Error bounds on the dipole moment μ_z of TlCl

TlCl has a bond of 2.53 Å, with z pointing from Tl to Cl. Ĥ is the Coulomb Hamiltonian of 10 electrons (28 more are frozen) in 8 orbitals: 7σ² 8σ² 4π⁴ 9σ² of Hartree–Fock (RHF) in def2-TZVP (whose core potential replaces a further 60 electrons, not counted in the labels), and the span of their 3 most occupied MP2 natural virtuals. Its rounded integrals define a finite-basis problem, not the continuum one. Energies are in mEh, with totals counted from E(RHF) = −631.108 Eh. The Fock levels are 7σ −863, 8σ −513, 4π −402, 9σ −359, 10σ 380 and 5π 428. Percentages are uncertified weights of vectors in excitations i → a of the RHF determinant (only the largest are listed).

ψ is the lowest of 328 ¹A₁ states (in C₂v), and A is the dipole moment μ_z, Σqz over all charges q, about the centre of nuclear charge (in D). Operators are projected on these states. Enclose ⟨A⟩ in ψ from the means E, a and standard deviations σ, Δ of Ĥ, A in trial states φ: the normalized Møller–Plesset wavefunctions through a given order. A sharp floor under the second level may be used. Bounds are rounded outwards. Widths are taken from the printed bounds; other table entries, intermediate steps and diagnostics use unrounded values.

As an exception, ratios quoted in the text come from the printed numbers. Bounds on sin θ and the margin after ± are rounded up, and the worst-case cos θ down.

The one-electron matrix of A has the rounded eigenvalues −11.3, −10.89 (×2), −4.93 (×2), −3.95, 1.77, 5.08, and the frozen electrons add 41.64. Filling the unrounded ones from either end with 5 pairs gives A₋ = −44.3 ≤ A ≤ A₊ = 27.7. Shell by shell, RHF gives 41.636 (frozen electrons) + 2×1.261 (7σ) − 2×2.783 (8σ) − 4×9.644 (4π) − 2×2.517 (9σ) ≈ −5.02. The determinant's Δ² = 2×4.75² (9σ → 10σ) + 4×2.42² (4π → 5π) + 2×0.772² (7σ → 10σ) + … ≈ 8.37², and its σ² = 246² is 28% 4π² → 5π², 22% 4π 9σ → 10σ 5π and 20% 8σ 4π → 10σ 5π. The second ¹A₁ level (64% 9σ → 10σ), rounded down, is β = 446. A verified Cholesky factorization of Ĥ − β plus a rank-one term proves that only ψ lies below it (this step needs the whole matrix, and is not timed below).

Write ψ = φ cos θ + χ sin θ, with χ ⊥ φ. Any admixture of levels above β adds to the spread of φ's energy, so (Temple, Eckart) tan θ ≤ σ/(β − E), which for order 1 is 63.32/(446 + 39.8): at worst, sin θ = 0.1293 and cos θ = 0.9916. If B ⪰ 0 has mean b in φ, Cauchy–Schwarz gives ⟨B⟩ ≥ ⟨ψ|B|φ⟩²/b ≥ (b cos θ − Δ sin θ)²/b for a positive bracket (Weinhold). Here a = −4.87 and Δ = 7.468. For B = A + 44.3 the bracket is 39.43×0.9916 − 7.468×0.1293 = 38.13, so ⟨A⟩ ≥ −44.3 + 38.13²/39.43 ≈ −7.5. For B = 27.7 − A the bracket is 32.57×0.9916 − 7.468×0.1293 = 31.33, so ⟨A⟩ ≤ 27.7 − 31.33²/32.57 ≈ −2.4. Without Δ, the bound a ± (A₊ − A₋) sin θ = −4.87 ± 9.31 is 3.7 times as wide.

The same steps for each trial state, with the milliseconds taken to find it, give:
φ | dimension | ms | E | σ | a | Δ | sin θ ≤ | lower | upper
RHF | 1 | <0.1 | 0.0 | 246 | −5.02 | 8.37 | 0.483 | −20.9 | 9.2
order 1 | 44 | 0.1 | −39.8 | 63.3 | −4.87 | 7.47 | 0.130 | −7.5 | −2.4
order 2 | 251 | 0.2 | −41.8 | 16.7 | −4.72 | 7.36 | 0.0342 | −5.3 | −4.1
order 3 | 328 | 0.3 | −42.0 | 5.06 | −4.73 | 7.34 | 0.0104 | −4.89 | −4.57
order 4 | 328 | 0.3 | −42.0 | 1.52 | −4.736 | 7.34 | 0.00313 | −4.782 | −4.689
order 6 | 328 | 0.4 | −42.0 | 0.172 | −4.738 | 7.34 | 0.000352 | −4.743 | −4.732
order 8 | 328 | 0.5 | −42.0 | 0.0231 | −4.7379 | 7.34 | 4.73×10⁻⁵ | −4.7386 | −4.7371

The RHF value, −5.01763, is first excluded by order 3, and order 8 proves that correlation in this space raises ⟨A⟩ by 0.2790 to 0.2806 D. ⟨A⟩ is negative, as order 1 is the first to prove, so that the Cl end is the negative one. The width at order 8 is 0.54% of 0.280, the distance from RHF's −5.018 to the uncertified true −4.738.

Diagonalization (uncertified) gives E₀ = −41.99 and ⟨A⟩ = −4.73793, and locates the slack. For some of the trial states, the table compares the bound on sin θ that an exact E₀ would allow with the true value, and then shows what the error χ is made of and how much it changes ⟨A⟩:
φ | E − E₀ | Eckart's √((E − E₀)/(β − E₀)) | true sin θ | χ | unsigned cosine of χ and (A − a)φ | linear term, sin 2θ ⟨χ, Aφ⟩ | ⟨A⟩ − a
order 1 | 2.2 | 0.067 | 0.038 | 53% doubles | 0.23 | 0.13 | 0.14
order 2 | 0.15 | 0.018 | 0.010 | 55% doubles | 0.11 | −0.016 | −0.016
order 3 | 0.014 | 0.0054 | 0.0031 | 52% doubles | 0.12 | −0.0054 | −0.0054
order 4 | 0.0014 | 0.0018 | 0.0011 | 57% doubles | 0.15 | −0.0024 | −0.0024
order 6 | 2.1×10⁻⁵ | 0.00021 | 0.00014 | 60% doubles | 0.15 | −0.00030 | −0.00030

At order 2, the bound on sin θ is 3.4 times the truth: it allows for an error only 488 above E₀, while the root-mean-square excitation is 1640. For order 2, (A − a)φ is 94% singles and χ mainly doubles, and taking the two as parallel overstates the linear term 9.1-fold.

With order 8's sin θ ≤ 4.73×10⁻⁵, other observables are bounded too:
observable | range | RHF | a | Δ | lower | upper
occupation of 10σ, the number of electrons in that orbital | [0, 2] | 0 | 0.023216 | 0.186 | 0.023198 | 0.023235
quadrupole moment Θ_zz, ½Σq(3z² − r²) over all charges q, about the centre of nuclear charge (in ea₀²) | [−54, 47] | −9.6652 | −9.1269 | 13.5 | −9.1282 | −9.1256

Varying Tl–Cl, with new orbitals, order 8 gives:
Tl–Cl | β − E | σ | sin θ ≤ | range | a | Δ | lower | upper
2.20 Å | 483 | 0.0289 | 6.00×10⁻⁵ | [−37, 28.5] | −2.0354 | 7.02 | −2.0363 | −2.0346
2.53 Å | 488 | 0.0231 | 4.73×10⁻⁵ | [−44.3, 27.7] | −4.7379 | 7.34 | −4.7386 | −4.7371
3.00 Å | 427 | 0.0233 | 5.47×10⁻⁵ | [−59, 24.5] | −8.3917 | 7.55 | −8.3925 | −8.3908
3.40 Å | 424 | 0.0993 | 0.000235 | [−51.4, 18.8] | −11.2497 | 7.18 | −11.2532 | −11.2463
4.00 Å | 441 | 0.106 | 0.000240 | [−61.4, 14.8] | −15.3152 | 6.83 | −15.3186 | −15.3119

So ⟨A⟩ falls at each step from 2.20 Å to 4.00 Å.